Temple's bound by hand for the lowest Pᵉ level of charges −3, −1, +10 with masses 5, 1, 45

Particles 1, 2 and 3 have charges −3, −1, +10 and masses 5, 1, 45, and move in continuous space. With ħ = 1,
H = p₁²/10 + p₂²/2 + p₃²/90 − 30/r₁ − 10/r₂ + 3/r₁₂,
where r₁ and r₂ are measured from particle 3 and p₃ = −p₁ − p₂.
The Pᵉ sector has L = 1 and even parity. It has no s orbitals, so its continuum starts at E∞ = −506.25, the 2p energy of the pair (1, 3), whose reduced mass is 4.5. Enclose its lowest level E₁ with a single exponential, relative to the binding energy B = E∞ − E₁.

Bounds are rounded outwards (lower ones down, upper ones up). Gaps and the final percentages come from the printed numbers.

Removing the recoil. Particle 3's kinetic energy and a share of particle 1's attraction form a hydrogenic problem, with no s wave in this sector, so p₃²/90 − 3/r₁ ≥ −45 × 3²/8. That leaves an atom with a fixed centre:
H ≥ H′ = p₁²/10 + p₂²/2 − 27/r₁ − 10/r₂ + 3/r₁₂ − 50.625

The next level. Removing the positive term 3/r₁₂ lowers the first levels to −518.75 (2p2p), −511.8055… (2p3p) and −509.375 (2p4p). On 2p2p and 2p3p, r₁₂ has the matrix D ≈ [0.50164, −0.17655; −0.17655, 1.2507], and by Cauchy–Schwarz 1/r₁₂ is at least the operator that is D⁻¹ on them and 0 elsewhere (Bazley's projection). Adding 3D⁻¹ to their energies gives [−512.4570, 0.8883; 0.8883, −509.2814], with eigenvalues −512.689 and −509.050. 2p4p and the higher states stay put, so, rounding down, E₂ ≥ −509.38. With no level in between, (H − E₁)(H + 509.38) ≥ 0, which is Temple's E₁ ≥ ⟨H⟩ − σ²/(−509.38 − ⟨H⟩) for a state with ⟨H⟩ < −509.38 and variance σ².

An uncorrelated function. Take φ = A exp(−67.5r₁ − 2.6r₂), with wⱼ = xⱼ + iyⱼ, A = w₁z₂ − z₁w₂ and θᵢ the angle at particle i:
Hφ/φ ≈ −509.705111 − 4.684444/r₂ + 3/r₁₂ − 3.9 cos θ₃.
Here ⟨1/r₂⟩ = 1.3, ⟨1/r₁₂⟩ ≈ 1.298086 and ⟨cos θ₃⟩ = 0, so ⟨H⟩ ≈ −509.705111 − 6.089777 + 3.894258 = −511.90063, which rounds up to −511.9006. Also ⟨1/r₁₂²⟩ ≈ 2.243570, ⟨1/r₂²⟩ = 169/75, ⟨1/(r₂r₁₂)⟩ ≈ 2.244347, ⟨cos² θ₃⟩ = 0.2 and ⟨cos θ₃/r₁₂⟩ ≈ 0.01649881. The covariances of 1/r₂, 1/r₁₂ and cos θ₃ are
[0.563, 0.557, 0; 0.557, 0.559, 0.0165; 0, 0.0165, 0.200].
Weighted by the coefficients in Hφ/φ, the diagonal gives 12.354 + 5.031 + 3.042 and the cross terms −16.042, so σ² ≈ 4.39. Subtracting 4.39/2.5206 gives −513.65 ≤ E₁ ≤ −511.9006.

A correlated function. Take φ = A exp(−67.5r₁ − 3r₂ − 0.3r₁₂):
Hφ/φ = −510.904 − 58/(15r₂) + 3.72/r₁₂ − 4.05 cos θ₁ − 0.9 cos θ₂ − 4.5 cos θ₃.
Here ⟨1/r₂⟩ ≈ 1.64965, ⟨1/r₁₂⟩ ≈ 1.64646, ⟨cos θ₁⟩ ≈ 0.0443395, ⟨cos θ₂⟩ ≈ 0.997639 and ⟨cos θ₃⟩ ≈ 0.00443395, so ⟨H⟩ ≈ −510.90400 − 6.37865 + 6.12483 − 0.17957 − 0.89788 − 0.01995 = −512.25522, which rounds up to −512.2552. The covariances of 1/r₂, 1/r₁₂, cos θ₁, cos θ₂ and cos θ₃ are
[0.90638, 0.89127, 0.026408, −0.0036351, −1.6156e-5; 0.89127, 0.89641, −1.5993e-4, −0.0035985, 0.026408; 0.026408, −1.5993e-4, 0.19975, −1.0662e-4, −0.19905; −0.0036351, −0.0035985, −1.0662e-4, 4.2216e-5, −1.0771e-4; −1.6156e-5, 0.026408, −0.19905, −1.0771e-4, 0.20003].
Weighted by the coefficients in Hφ/φ, the diagonal gives 13.551 + 12.405 + 3.276 + 0.00003 + 4.051 and the cross terms −32.951, so σ² ≈ 0.332. Subtracting 0.332/2.8752 gives −512.3707 ≤ E₁ ≤ −512.2552.

For scale, a separate calculation with 111 Hylleraas terms gives −512.2658015 ≤ E₁ ≤ −512.2657967, whose upper end gives B ≈ 6.02. These are several choices of exp(−αr₁ − βr₂ + γr₁₂), some tuned on a coarse grid:
choice | α, β, γ | E₁ ≤ | σ² | E₁ ≥ | gap/B
hydrogenic | 67.5, 4.8913…, 0 | −511.1788 | 25.7 | −525.5 | 2.4
tuned for ⟨H⟩ at γ = 0 | 67.5, 3.4, 0 | −512.2543 | 4.557 | −513.84 | 0.26
tuned for Temple at γ = 0 | 67.5, 2.6, 0 | −511.9006 | 4.39 | −513.65 | 0.29
tuned for ⟨H⟩ | 67.5, 3.2, −0.25 | −512.2649 | 0.429 | −512.4137 | 0.025
tuned for Temple | 67.5, 3, −0.3 | −512.2552 | 0.332 | −512.3707 | 0.019
exact cusps | 67.5, 4.8913…, 1.25 | −511.9643 | 116.5 | −557.1 | 7.5

One more term, ψ = (1 + t f) A exp(−67.5r₁ − 3r₂ − 0.3r₁₂), with t chosen for the lower bound:
f | t | E₁ ≤ | σ² | E₁ ≥ | gap/B
r₂ | −0.092 | −512.2643 | 0.283 | −512.3625 | 0.016
The table leaves out f = r₁₂, r₁₂², r₁r₂ cos θ₃, (r₁ − r₂)², r₁r₂, r₁, r₂² and (r₁₂ − r₂), each of which removes under 3% of the lower bound's error. For f = r₂, in Lehmann's form, E₁ ≥ −509.38 + ‖(H + 509.38)ψ‖²/⟨ψ|H + 509.38|ψ⟩ ≈ −509.38 − (8.59887 + 13.0801t + 6.84633t²)/(2.87521 + 4.21384t + 1.36274t²), which at t = −0.092 is at least −512.3625.

Measured from −512.2657967, that function's upper bound is 0.025% of B higher and its lower bound 1.6% lower, against 110% without repulsion. Bazley's small matrix itself gives E₁ ≥ −512.69, which is 7.0% lower.